Onsager's bound for 100 line charges in a round harmonic trap

100 classical line charges (or point vortices) move in a plane: 50 of kind A (charge q = 1, stiffness s = 1) and 50 of kind B (charge q = 1, stiffness s = 2). A pair at distance r has the energy −qq′ ln r, and the trap gives each particle qsρ²/2, where ρ is its distance from the centre. Enclose the lowest energy E₀.

Bounds are rounded outwards (lower ones down, upper ones up). Percentage gaps come from the printed bounds.

Onsager's idea is to smear each charge over a disc of radius a. By Newton's theorem that can only lower the repulsions, and it adds the self-energy q²(1/8 − ½ ln a). The result is a charged fluid, whose energy is convex in its density, so it can't lie below the fluid's equilibrium.

The fluid. A layer that encloses the charge y balances at ρ² = y/s, and adds (y/2)(1 − ln(y/s)) per unit charge, whose integral is y²(3/8 − ¼ ln(y/s)). Stiffer kinds lie inside, with empty gaps between them.
kind | y | ρ | energy
B | 0 to 50 | 0 to 5 | −1074.297
A | 50 to 100 | 7.071 to 10 | −6255.411
The total is −7329.708.

Smearing also raises a particle's trap energy by (1/4)qsa². The two costs are least at a² = q/s, when the disc has the fluid's density, and then total q²(3/8 − ½ ln a). The table uses the unrounded a.
kind | a | cost each | cost in all
A | 1 | 0.375 | 18.750
B | 0.7071 | 0.54829 | 27.415
Subtracting 46.165 gives E₀ ≥ −7375.873.

The best of 205 numerical descents gives −7375.873 ≤ E₀ ≤ −7374.975. Its particles lie at these ρ:
kind | fluid | crystal | 2a | median distance to the nearest particle of any kind
A | 7.07–10.00 | 24 at 7.71–7.91, 26 at 9.21–9.31 | 2.00 | 1.76
B | 0.00–5.00 | 4 at 0.85–0.90, 10 at 1.94–2.17, 15 at 3.17–3.38, 21 at 4.36–4.44 | 1.41 | 1.24

Overlapping discs account for 9.7% of the gap (uncertified, from unrounded values): 66 AA pairs within 2.00, the closest at 1.55 (5.7%) and 93 BB pairs within 1.41, the closest at 1.20 (4.0%). The rest is the smeared crystal's energy above the fluid's. Relative to Σq² = 100, the gap is 0.90%. Other shapes, each at its best size, do no better:
smearing | lower bound | gap
hollow rings | −7380.71 | 5.7%
Gaussian clouds | −7377.81 | 2.8%
discs of one radius, 0.816 | −7377.35 | 2.4%